Frustrating spins 2 on a tetrahedron with a dangling site

All 5 sites have spin s = 2. H = Σ J Sᵢ·Sⱼ over 7 bonds:
J = 2 on 1–3, 1–4, 2–3, 2–4
J = −1 on 4–5
J = x on 1–2, 3–4
As x rises from 0, bound the first point x* at which the ground state's total spin changes.

Bounds are rounded outwards (lower ones down, upper ones up), and the intercepts and slopes of the states' lines are rounded up.

Write H = A + xB. For x ≤ 0, Lieb–Mattis applies to the sublattices {1,2} and {3,4,5}, of spins 2×2 = 4 and 3×2 = 6, so S = 2. Let E be the lowest energy with S = 2, and F that of the other 10 sectors. Certified diagonalization (<0.1 s) gives, at x = 0:
S | multiplets | energy ≥ | slope ⟨B⟩ ≤
0 | 16 | −33.083 | 7.623
1 | 45 | −38.361 | 7.669
2 | 65 | −42.548 | 7.983
3 | 70 | −40.026 | 7.963
4 | 64 | −36.008 | 7.950
5 | 51 | −30.211 | 7.944
The 5 sectors left out have energy ≥ −22.513.

Split B into solvable pieces:
  S₁·S₂ ≥ −2×(2 + 1) = −6
  S₃·S₄ ≥ −2×(2 + 1) = −6
So B ≥ −6 − 6 = −12. By Weyl, F ≥ −40.026 − 12x while E's state at x = 0 gives E ≤ −42.547 + 7.983x, so x* ≥ 2.521/19.983 ≥ 0.126.

E and F are concave, so they lie above their chords and below their states' lines ⟨A⟩ + x⟨B⟩. The spin holds while one of E's lines is under F's chords, and has changed once one of F's lines is under E's chords.
x = 2: E ≥ −26.694 with line −3.593 − 11.55x, and F ≥ −25.491 (S = 1) with line −4.995 − 10.247x.
  [0, 2] is safe: at worst, where two of E's lines meet at 38.954/19.533, −26.626 < −25.533.

So S = 2 for every x up to 2, and x* is larger, if it exists. Classical spins start to cant near 2.00. Further diagonalization finds a ground state with S = 2 at x = 3, 5 and 10.